Extended Bose–Hubbard model on the two-leg ladder at fixed chemical potential: moment bootstrap

Each site of the infinite two-leg ladder holds any number of bosons, n = b†b. A site has 2 leg bonds and 1 rung bond.
H = −Σ_leg (b_i†b_j + h.c.) − ½ Σ_rung (b_i†b_j + h.c.) + (2/3) Σ_leg n_i n_j + (1/3) Σ_rung n_i n_j + (5/2) Σ n_i(n_i − 1) − (7/2) Σ n_i.
Bound e, the lowest energy per site over all particle numbers.

Bounds and proved ranges are rounded outwards (lower ends down, upper ends up). Gaps come from the rounded bounds.

For a first lower bound, dropping (b_i − b_j)†(b_i − b_j) ≥ 0 and n_i n_j ≥ 0 from every bond leaves (5/2)n(n − 1) − 6n on each site. For n = 0, 1, 2, … this convex function starts 0, −6, −7, −3, 6, so e ≥ −7.

Trial states give the upper bounds −3.663 from a mean-field product with ⟨n⟩ = 1.13 and |⟨b⟩| = 0.95; −3.783 from a product of clusters of 4 sites; −3.770, −3.855, −3.874 and −3.877 from matrix-product states of bond dimension 2, 4, 8 and 12.

The bootstrap works with the moments of a large periodic lattice's ground state, which stays a ground state when averaged over the space group, complex conjugation and the global phase. Let 1 be a neighbour of site 0 across a leg bond and 2 be a neighbour across a rung bond, and average over the choices. Then
e = −(7/2)⟨n⟩ + (5/2)⟨b†²b²⟩ − 2⟨b₀†b₁⟩ − ½⟨b₀†b₂⟩ + (2/3)⟨n₀n₁⟩ + (1/6)⟨n₀n₂⟩.
Minimizing this under constraints that the ground state obeys gives a lower bound. For any operators O, the matrix ⟨O†O′⟩ is positive (positivity), and ⟨[H, O]⟩ = 0 (stationarity). As no O can lower the energy, the matrix G(O, O′) = ½⟨O†[H, O′] + O′†[H, O]⟩ is positive too (stability). For example,
G(b, b) = (7/2)⟨n⟩ − 5⟨b†²b²⟩ + 2⟨b₀†b₁⟩ + ½⟨b₀†b₂⟩ − (4/3)⟨n₀n₁⟩ − (1/3)⟨n₀n₂⟩
G(b†, b†) = −7/2 + (49/6)⟨n⟩ + 5⟨b†²b²⟩ − 2⟨b₀†b₁⟩ − ½⟨b₀†b₂⟩ + (4/3)⟨n₀n₁⟩ + (1/3)⟨n₀n₂⟩
G(n, n) = 2⟨b₀†b₁⟩ + ½⟨b₀†b₂⟩
G(b², b²) = 2⟨b†²b²⟩ − 10⟨b†³b³⟩ + 4⟨b₀†²b₀b₁⟩ + ⟨b₀†²b₀b₂⟩ − (8/3)⟨b₀†²b₁†b₀²b₁⟩ − (2/3)⟨b₀†²b₂†b₀²b₂⟩
G(b†b², b†b²) = −(3/2)⟨b†²b²⟩ − (23/2)⟨b†³b³⟩ − 5⟨b†⁴b⁴⟩ + 4⟨b₀†²b₀b₁⟩ + ⟨b₀†²b₀b₂⟩ − (4/3)⟨b₀†²b₁†b₀²b₁⟩ − (1/3)⟨b₀†²b₂†b₀²b₂⟩ + 2⟨b₀†³b₀²b₁⟩ + ½⟨b₀†³b₀²b₂⟩ − (4/3)⟨b₀†³b₁†b₀³b₁⟩ − (1/3)⟨b₀†³b₂†b₀³b₂⟩
G(b†², b†²) = −4 + (176/3)⟨n⟩ + 58⟨b†²b²⟩ + 10⟨b†³b³⟩ − 8⟨b₀†b₁⟩ − 2⟨b₀†b₂⟩ + (32/3)⟨n₀n₁⟩ + (8/3)⟨n₀n₂⟩ − 4⟨b₀†²b₀b₁⟩ − ⟨b₀†²b₀b₂⟩ + (8/3)⟨b₀†²b₁†b₀²b₁⟩ + (2/3)⟨b₀†²b₂†b₀²b₂⟩
G(b, b†b²) = −(3/2)⟨b†²b²⟩ − 5⟨b†³b³⟩ + 2⟨b₀†²b₀b₁⟩ + ½⟨b₀†²b₀b₂⟩ − (4/3)⟨b₀†²b₁†b₀²b₁⟩ − (1/3)⟨b₀†²b₂†b₀²b₂⟩

The first rung is positivity for the operators 1, b₀², b₀³, and b, b† and n on site 0 and its 3 neighbours. Later rungs add stationarity and stability, which grow with the moments in use, and these groups of operators with their adjoints (not counting any that the first rung has):
hops (6 operators): b_i†b_j, n_j on bonds at site 0
far (48 operators): b within seven steps
two-step (14 operators): b_i†b_k for two-step paths that contain site 0
cubics (32 operators): b_i, n_i b_i, n_i b_j, b_i†b_j² on the hops' bonds
pairs (13 operators): b_i², b_i b_j there
quartics (19 operators): b_i†²b_i², b_i†²b_i b_j, n_i n_j there
integers: ⟨O†(n₀ − m)(n₀ − m − 1)O′⟩ is positive, for m = 0…3 and O of degree 2 or less
Each dual certificate is checked in interval arithmetic. Its residual is controlled by a priori bounds ⟨b†ᵏbᵏ⟩ ≤ 2.2, 2.7, 2.4, 2.1, … for k = 1, 2, …, which follow from G(bᵏ, bᵏ) ≥ 0.

Each row keeps the earlier constraints. Where there was a choice, the first column shows the gap that each candidate would leave, and the best was taken. Gaps to −3.877 are relative to the size of the best trial state's hopping energy, which is 2.36.
gap if added | added | moments | largest matrix | e ≥ | gap | seconds (other candidates excluded)
– | first rung | 11 | 5 | −5.419 | 65% | 0.02
– | stationarity and stability | 25 | 5 | −5.419 | 65% | 0.02
hops 16%, far 65%, two-step 37%, cubics 25%, pairs 65%, quartics 55%, integers 55% | hops | 88 | 11 | −4.256 | 16% | 0.04
far 16%, two-step 12%, cubics 11%, pairs 12%, quartics 10%, integers 16% | quartics | 195 | 30 | −4.115 | 10% | 0.06
far 10%, two-step 6.9%, cubics 9.2%, pairs 10%, integers 9.7% | two-step | 236 | 44 | −4.040 | 6.9% | 0.1
far 6.7%, cubics 5.9%, pairs 6.6%, integers 6.8% | cubics | 506 | 44 | −4.017 | 5.9% | 0.4
far 3.7%, pairs 5.9%, integers 5.8% | far | 1405 | 44 | −3.965 | 3.7% | 4
pairs 3.7%, integers 3.6% | integers | 1411 | 44 | −3.963 | 3.6% | 5
– | pairs | 1411 | 44 | −3.963 | 3.6% | 5
The last rung has 127 stationarity equations. Its gap is 8.4% without stability, 6.3% without hops, 6.1% without cubics, 5.8% without far, 5.1% without quartics, 5.1% without two-step, 3.7% without integers, 3.7% without stationarity and still 3.6% without pairs.

Some optimal moments of the first and last rungs follow. They are uncertified, and quantities at an optimum use their unrounded values. Extremizing a moment on the last rung, with the energy held below the best trial state's, proves a range for it. A dash marks a first-rung moment that isn't in e, or a range that wasn't calculated.
moment | first rung | last rung | proved range
⟨n⟩ | 1.27 | 1.15 | 1.05 to 1.25
⟨b†²b²⟩ | 0.35 | 0.58 | 0.40 to 0.77
⟨b₀†b₁⟩ | 1.27 | 0.97 | 0.81 to 1.08
⟨b₀†b₂⟩ | 1.275 | 0.899 | –
⟨n₀n₁⟩ | 1.626 | 1.192 | –
⟨b†³b³⟩ | – | 0.109 | –
At the last optimum, G(b, b†b²)² ≤ G(b, b) G(b†b², b†b²) reads 0.381² ≤ 1.52 × 1.07. The density is strictly between 1 and 2, which excludes a Mott insulator of integer filling. In all, −3.963 ≤ e ≤ −3.877. Fitted to the last rung's moments, the operator A ≈ b₀ + 0.94n₀b₀ − 0.73 Σ_leg b_j − 0.31 Σ_rung b_j + 0.085n₀ Σ_leg b_j + 0.01n₀ Σ_rung b_j − 0.078 Σ_leg n_j b_j − 0.012 Σ_rung n_j b_j has ⟨A†A⟩ = 0.0067 before rounding, against 1.2 for its first term alone, so its square is a nearly tight constraint.

With stationarity, stability, hops, quartics and two-step added, at other chemical potentials:
coefficient of Σ n | e ≥ | trial state's e | ⟨n⟩
−1 | −1.66 | −1.49 | 0.54 to 0.92
−9/4 | −2.73 | −2.56 | 0.72 to 1.11
−19/4 | −5.61 | −5.42 | 1.11 to 1.50
−6 | −7.41 | −7.21 | 1.31 to 1.69